Relaxation rate of a birth–death process with division

A count n = 0, 1, 2, … rises by one at rate b(n) = 12 + 2n (inflow + division) and falls by one at rate d(n) = 2n(n − 1) + 4n/(n + 5) (pairwise competition + Michaelis–Menten removal). Bound the generator's gap Δ, with no cut-off on n.

Bounds are rounded outwards (lower ones down, upper ones up), and the constant B in Hardy's inequality is rounded up. Percentages come from the printed bounds.

For any observable f, the differences f(n+1) − f(n) decay under a tridiagonal matrix whose row n is −d(n), a(n) = b(n) + d(n+1), −b(n+1). Constants drop out, so its lowest level is Δ. A positive trial vector with successive ratios v(n) gives Chen's Barta-type bound Δ ≥ inf κ(n), κ = a(n) − d(n)/v(n−1) − b(n+1)v(n).
With v = 1, κ = (4n³ + 42n² + 98n − 40)/[(n + 5)(n + 6)], and runs −4/3, 52/21, 89/14, 185/18, 128/9, 200/11, …. Its least value is at n = 0, and gives no bound.

From π(n+1)/π(n) = b(n)/d(n+1), the equilibrium π runs 0.0051, 0.092, 0.251, 0.298, 0.208, 0.099, 0.035, 0.0097, 0.0022, …, with median 3. Hardy's inequality gives Δ ≥ 1/(4B), where B is the largest product of a tail's probability and the resistance Σ1/(πb) between it and the median. From the unrounded π, the largest on each side are 0.09734 × 1.024 for n ≤ 1 and 0.3541 × 0.1867 for n ≥ 4. So Δ ≥ 1/(4 × 0.0997) ≥ 2.50.

To force κ ≥ x, take p(n) = b(n+1)v(n) from the pivots p(n) = a(n) − x − b(n)d(n)/p(n−1):
n | b | d | a | p at x = 8.4, rounded down | at 8.5, up
0 | 12 | 0 | 38/3 | 4.266 | 4.167
1 | 14 | 2/3 | 134/7 | 8.555 | 8.404
2 | 16 | 36/7 | 29.5 | 11.48 | 11.21
3 | 18 | 13.5 | 394/9 | 14.21 | 13.61
4 | 20 | 232/9 | 62 | 17.31 | 15.62
5 | 22 | 42 | 926/11 | 22.4 | 16.53
6 | 24 | 684/11 | 331/3 | 35.3 | 11.56
7 | 26 | 259/3 | 1826/13 | – | −62.21
As p(6) ≥ b(7), continue with v = 1. Then κ(7 + j) − 8.4 ≥ (20j³ + 588j² + 5320j + 13828)/[5(j + 12)(j + 13)] ≥ 0, so Δ ≥ 8.4. The pivot −62.21 shows that a finite block has a level at or below 8.5, so Δ ≤ 8.5.

The same two tests, with x optimized:
pivots kept | tail v | Δ ≥ | Δ ≤ | width over the best upper bound | seconds
2 | 1 | 2.24 | 11.5 | 109% | 0.1
3 | 1 | 5.08 | 10.6 | 65% | 0.1
5 | 1 | 8.04 | 9.00 | 11% | 0.1
6 | 1 | 8.36 | 8.66 | 3.5% | 0.1
8 | 1 | 8.4676 | 8.483 | 0.18% | 0.1
9 | 1 | 8.47073 | 8.4735 | 0.033% | 0.1
11 | 1 | 8.47129 | 8.47135 | <0.001% | 0.1

So 8.47129 ≤ Δ ≤ 8.47135, a width of under 0.001% of the upper bound. Hardy reaches 30% of that bound. The test function n has ⟨b⟩/Var n ≈ 18.2/1.80, about 1.19 times that bound (uncertified).